Casimir bounds for spins 1/2 on a polyhedron of 18 triangles and 2 pentagons

All 14 sites have spin s = 1/2. H = Σ J Sᵢ·Sⱼ over 32 bonds:
J = 1 on the path 1–2–…–14, 1–3, 1–6, 2–6, 2–8, 3–8, 3–9, 3–10, 4–10, 5–14, 6–8, 6–14, 7–11, 7–14, 8–11, 9–11, 10–12, 10–13, 11–14, 12–14
Bound E₀, the lowest of its 16,384 energies, by splitting H into solvable pieces.

Bounds are rounded outwards (lower ones down, upper ones up). Gaps, the slack and its shares come from the printed numbers.

If H is a sum of pieces, E₀ is at least the sum of their lowest eigenvalues. S(A) sums the spins on the sites A, so S(A)² = Σ s(s+1) + 2Σ Sᵢ·Sⱼ. Two such spins of sizes a and b, coupled to c (written a ⊗ b → c), have S(A)·S(B) = [c(c+1) − a(a+1) − b(b+1)]/2. Images are under the 4 symmetries generated by (3 6)(4 5)(7 9)(10 14) and (1 13)(2 12)(3 10)(6 14)(8 11).

Minimizing each bond, E₀ ≥ −32×(1/2)×(1/2 + 1) = −24. That would need S₃·S(1,2,4,8,9,10) = −6×0.75 = −4.5, below its minimum −2.

A star is a site with some of its neighbours. A linear program shares the couplings among stars:
  0.5 S₃·S(1,2,4,8,9,10) ≥ −0.5×(1/2)×(3 + 1) = −1 [4 images]
  0.5 S₈·S(2,3,6,7,9,11) ≥ −0.5×(1/2)×(3 + 1) = −1; likewise S₁₁·S(7,8,9,10,12,14)
  0.5 S₂·S(1,3,6,8) ≥ −0.5×(1/2)×(2 + 1) = −0.75; likewise S₁₂·S(10,11,13,14)
  0.5 S₇·S(6,8,11,14) ≥ −0.5×(1/2)×(2 + 1) = −0.75; likewise S₉·S(3,8,10,11)
  0.5 S₁·S(2,3,6) ≥ −0.5×(1/2)×(3/2 + 1) = −0.625; likewise S₁₃·S(10,12,14)
  0.5 S₄·S(3,5,10) ≥ −0.5×(1/2)×(3/2 + 1) = −0.625; likewise S₅·S(4,6,14)
Pairs in several pieces get their full J: 2×0.5 = 1 on 1–2, 1–3, 2–3, 2–8, 3–4, 3–8, 3–9, 3–10, 4–5, 7–8, 8–11 (and pairs equivalent by symmetry). So E₀ ≥ −4×1 − 2×1 − 2×0.75 − 2×0.75 − 2×0.625 − 2×0.625 = −11.5. No weights do better: ⟨Sᵢ·Sⱼ⟩ = −0.75 on 1–2, 4–5, 8–11; −0.25 on 1–3, 2–3, 2–8, 3–4, 3–8, 7–8; −0.5 on 3–9, 3–10 (and images) obeys all such inequalities at this energy. But it makes S(3,9,10)² = 2.25 + 2×(−3×0.5) = −0.75, below its minimum 0.75.

Adding triangles:
  0.5 S₄·S(3,5,10) ≥ −0.5×(1/2)×(3/2 + 1) = −0.625; likewise S₅·S(4,6,14)
  0.5 S₁·S(3,6) ≥ −0.5×(1/2)×(1 + 1) = −0.5; likewise S₁₃·S(10,14)
  0.25 S(1,2,3)² ≥ 0.25×(1/2)×(3/2) = 0.1875; likewise S(1,2,6)², S(10,12,13)² and S(12,13,14)²
  0.25 S(2,3,8)² ≥ 0.25×(1/2)×(3/2) = 0.1875; likewise S(2,6,8)², S(10,11,12)² and S(11,12,14)²
  0.25 S(3,4,10)² ≥ 0.25×(1/2)×(3/2) = 0.1875; likewise S(5,6,14)²
  0.25 S(3,8,9)² ≥ 0.25×(1/2)×(3/2) = 0.1875; likewise S(6,7,8)², S(7,11,14)² and S(9,10,11)²
  0.25 S(3,9,10)² ≥ 0.25×(1/2)×(3/2) = 0.1875; likewise S(6,7,14)²
  0.25 S(7,8,11)² ≥ 0.25×(1/2)×(3/2) = 0.1875; likewise S(8,9,11)²
Pairs in several pieces get their full J: 2×0.5 = 1 on 1–2, 1–3, 2–3, 2–8, 3–4, 3–8, 3–9, 3–10, 4–5, 7–8, 8–11 (and pairs equivalent by symmetry). Subtract the squares' s(s+1) terms, 13.5×0.75 = 10.125. So E₀ ≥ −2×0.625 − 2×0.5 + 4×0.1875 + 4×0.1875 + 2×0.1875 + 4×0.1875 + 2×0.1875 + 2×0.1875 − 10.125 = −9. Bicliques such as S(1,8)·S(2,3,6) gain nothing.

Any state's mean energy bounds E₀ from above. A collinear state with 3, 4, 6, 11, 13 down frustrates 1–2, 2–8, 3–4, 5–14, 7–8, 7–14, 8–9, 9–10, 10–12, 12–14 and gives −22×0.25 + 10×0.25 = −3. In a coupled state Sᵢ acts as gᵢS(A) (projection theorem), with g = 1 at first. Joining A to B adds the energy K times the product S(A)·S(B), where K = Σ J gᵢgⱼ over the bonds between them:
  Align S(3,6) to 1: g = 1/2.
  Align S(7,9) to 1: g = 1/2.
  Align S(10,14) to 1: g = 1/2.
  Align S(12,13) to 1: g = 1/2, inner bonds 1×0.25 = 0.25.
  S(10,14) with S(12,13), 1 ⊗ 1 → 0: product (0 − 2 − 2)/2 = −2, K = 4×1×(1/2)×(1/2) = 1, energy −2.
  S(7,9) with S₁₁, 1 ⊗ 1/2 → 1/2: product (0.75 − 2 − 0.75)/2 = −1, K = 2×1×(1/2) = 1, energy −1; g scales by (2 − 1)/0.75 = 4/3 and −1/3.
  S₂ with S(7,9,11), 1/2 ⊗ 1/2 → 1: product (2 − 0.75 − 0.75)/2 = 0.25, K = 0, energy 0; g scales by 1/2 and 1/2.
  S₄ with S₅, 1/2 ⊗ 1/2 → 0: product (0 − 0.75 − 0.75)/2 = −0.75, K = 1, energy −0.75.
  S₁ with S(3,6), 1/2 ⊗ 1 → 1/2: product (0.75 − 0.75 − 2)/2 = −1, K = 2×1×(1/2) = 1, energy −1; g scales by (0.75 − 1)/0.75 = −1/3 and 4/3.
  S(2,7,9,11) with S₈, 1 ⊗ 1/2 → 1/2: product (0.75 − 2 − 0.75)/2 = −1, K = 1×(1/2) + 2×1×(1/3) + 1×(−1/6) = 1, energy −1; g scales by (2 − 1)/0.75 = 4/3 and −1/3.
  S(1,3,6) with S(2,7,8,9,11), 1/2 ⊗ 1/2 → 0: product (0 − 0.75 − 0.75)/2 = −0.75, K = 3×1×(−1/3)×(2/3) + 2×1×(2/3)×(2/3) + 2×1×(4/9)×(2/3) = 22/27, energy −11/18.
So E₀ ≤ 0.25 − 2 − 3×1 − 0.75 − 11/18 = −55/9, with S = 0.

method | certified E₀ | relative gap to −6.8318
32 bonds | ≥ −24.0000 | 251%
+ 402 stars | ≥ −11.5000 | 68%
+ 18 triangles | ≥ −9.0000 | 32%
+ 35 bicliques | ≥ −9.0000 | 32%
+ mixtures of S(A)², S(B)², S(A)·S(B) on pairs, ≤ 6 connected sites, stars or bicliques (0.5 s) | ≥ −8.0140 | 17%
SDP, ⟨O†O⟩ ≥ 0 for O linear in the spins (32 moments, <0.1 s) | ≥ −12.0304 | 76%
SDP, O quadratic (845 moments, 0.8 s) | ≥ −7.1927 | 5.3%
collinear | ≤ −3.0000 | 56%
coupled | ≤ −6.1111 | 11%
diagonalization (blocks ≤ 1001, 0.9 s) | −6.8319 to −6.8318 | 0

Uncertified ⟨Sᵢ·Sⱼ⟩, averaged over images, in the ground state (coupled state in brackets): 0.002 (0.208) on 1–2, −0.363 (−0.500) on 1–3, −0.316 (−0.417) on 2–3, −0.298 (−0.250) on 2–8, −0.090 (0.000) on 3–4, −0.055 (0.083) on 3–8, −0.201 (−0.111) on 3–9, −0.118 (0.000) on 3–10, −0.686 (−0.750) on 4–5, −0.305 (−0.417) on 7–8, 0.007 (0.167) on 8–11. The last split's slack, −6.8318 + 9 = 2.1682, divides among its pieces by how far their means in that state (from unrounded correlations) exceed their minima:
piece | mean | minimum | share with images
0.25 S(3,4,10)² | 0.413 | 0.1875 | 21%
0.5 S₄·S(3,5,10) | −0.433 | −0.625 | 18%
0.25 S(3,8,9)² | 0.282 | 0.1875 | 17%
0.5 S₁·S(3,6) | −0.363 | −0.5 | 13%
0.25 S(3,9,10)² | 0.30 | 0.1875 | 10%
0.25 S(2,3,8)² | 0.228 | 0.1875 | 7%
0.25 S(7,8,11)² | 0.261 | 0.1875 | 7%
0.25 S(1,2,3)² | 0.224 | 0.1875 | 7%

Diagonalization finds S = 0 for the ground state. It puts other total spins, led by 1, above −6.5773, so at least 0.2545 higher.